Quantum bond vibrations in a C₁₅H₁₁⁺ skeleton with one four-membered ring, one five-membered ring and one six-membered ring

In a Su–Schrieffer–Heeger model without Coulomb terms, 14 π electrons in all, each of spin ½, move on 15 carbon atoms, bonded along 1–2–3–4–5–6–7–8–3, 4–10–9–5, 9–11–12–13–14–15–11. The one-electron matrix h has −t on each of the 17 bonds, and each t is the coordinate of its own untruncated oscillator, with the potential (t − 1)²/κ and the quantum ω. In units of an unstrained bond's hopping, κ = 0.5 and ω = 0.1. Enclose the ground energy E, counted from the free oscillators' zero-point energy.

Bounds are rounded outwards (lower ones down, upper ones up), and both terms of a bond's energy are rounded so as to lower it. The tables' gaps come from the printed numbers.

At t = 1, det(x + h) = (x² + x − 1)(x¹³ − x¹² − 15x¹¹ + 14x¹⁰ + 81x⁹ − 69x⁸ − 197x⁷ + 150x⁶ + 217x⁵ − 143x⁴ − 92x³ + 47x² + 11x − 2). The occupied Hückel levels are −2.515, −2.076, −1.637, −1.370, −0.843, −0.717, −0.618, which before rounding give −19.553. A Lewis structure that doubles 2–3, 4–10, 5–6, 7–8, 9–11, 12–13, 14–15, at t = 1.5, gives E ≤ −7·2.5 = −17.5.

At any geometry the electrons' energy is at least −tr|X| − μ, with X = h − μ, and tr|X| ≤ tr(A + XA⁻¹X)/2 for every matrix A > 0. That is quadratic in the t's, so H lies above a set of softened harmonic oscillators. For μ = 0 and a diagonal A, each atom adds −A/2. A bond gains −ct², with c the mean of 1/A on its two atoms, and its ground energy is −c/(1 − κc) + (ω/2)(√(1 − κc) − 1).
A = 2, as in McClelland's bound, gives E ≥ −15·1 − 17(0.6667 + 0.0067) = −26.4478. Better, take A = 1.4 on the one atom with one bond, 1.9 on the nine atoms with two bonds and 2.3 on the five atoms with three bonds:
one bond of type 1–2: c = 165/266, 1 − κc = 367/532, energy −0.8992 − 0.0085
five bonds of type 2–2: c = 10/19, 1 − κc = 14/19, energy −0.7143 − 0.0071
seven bonds of type 2–3: c = 210/437, 1 − κc = 332/437, energy −0.6326 − 0.0065
four bonds of type 3–3: c = 10/23, 1 − κc = 18/23, energy −0.5556 − 0.0058
So E ≥ −(1·1.4 + 9·1.9 + 5·2.3)/2 − 1·0.9077 − 5·0.7214 − 7·0.6391 − 4·0.5614 = −26.234.

From above, relaxing the bonds to t = 1 + κp, with p the bond order, moves the levels to −3.16, −2.68, −2.10, −1.81, −1.13, −0.98, −0.91, at an elastic cost of 3.022. From the unrounded levels, that determinant gives E ≤ −22.544, and mixing in states with one phonon and one electron–hole pair gives E ≤ −22.593 (20 ms). The unrounded levels' HOMO–LUMO gap goes from 0.487 to 0.799. The tables give upper minus lower bound relative to the upper bound's gain over Hückel, here 3.040. The choice A = |X|, with μ at the Fermi level, makes the inequality exact at one geometry. At the relaxed one its diagonal is 1.35, 1.79, 2.00, 1.94, 1.90, 1.74, 1.74, 1.71, 1.91, 1.47, 1.96, 1.61, 1.67, 1.67, 1.61. The first two rows are worked above, and each later bound is a separate certificate with a full matrix A.
A | E ≥ | gap
a number | −26.4478 | 127%
by number of bonds | −26.234 | 120%
|X| with every t ≈ 1.29 | −23.349 | 25%
|X| at the relaxed geometry | −22.789 | 6.4%
optimized (20 ms) | −22.777 | 6.1%

At the relaxed geometry the comparison potential touches the true one and is convex, so for classical nuclei that geometry is the global minimum (to 10⁻⁶ in energy). The optimized A leaves frequencies of 0.52 to 0.89 times ω. Against the determinant it loses 0.233, 3.3% of that in the potential's minimum and 96.7% in zero-point energy, while the phonon admixture gains 0.049. Uncertified:
bonds | Hückel p | relaxed t | mean t in the lower bound
1–2 | 0.87 | 1.45 | 1.45
2–3 | 0.45 | 1.20 | 1.20
3–4 | 0.50 | 1.25 | 1.25
3–8 | 0.61 | 1.31 | 1.31
4–5 | 0.40 | 1.20 | 1.20
4–10 | 0.58 | 1.30 | 1.29
5–6 | 0.66 | 1.34 | 1.34
5–9 | 0.40 | 1.18 | 1.17
6–7 | 0.63 | 1.31 | 1.31
7–8 | 0.64 | 1.33 | 1.33
9–10 | 0.41 | 1.20 | 1.21
9–11 | 0.62 | 1.34 | 1.32
11–12, 11–15 | 0.48 | 1.22 | 1.22
12–13, 14–15 | 0.76 | 1.40 | 1.39
13–14 | 0.53 | 1.23 | 1.24

one change | range of relaxed t | E ≥, relaxed A | E ≥, optimized A | E ≤ | gap
ω = 0.03 | as above | −22.618 | −22.616 | −22.559 | 1.9%
ω = 0.3 | as above | −23.276 | −23.201 | −22.673 | 17%
ω = 0.5 | as above | −23.764 | −23.590 | −22.740 | 27%
ω = 1 | as above | −24.982 | −24.470 | −22.869 | 48%
κ = 0.1 | 1.04 to 1.09 | −20.202 | −20.201 | −20.158 | 7.1%
κ = 0.2 | 1.08 to 1.18 | −20.849 | −20.846 | −20.765 | 6.7%
κ = 0.3 | 1.11 to 1.27 | −21.495 | −21.490 | −21.373 | 6.4%
κ = 1.2 | 1.33 to 2.11 | unstable | −27.330 | −26.926 | 5.5%
κ = 1.5 | 1.36 to 2.40 | unstable | −29.337 | −28.817 | 5.6%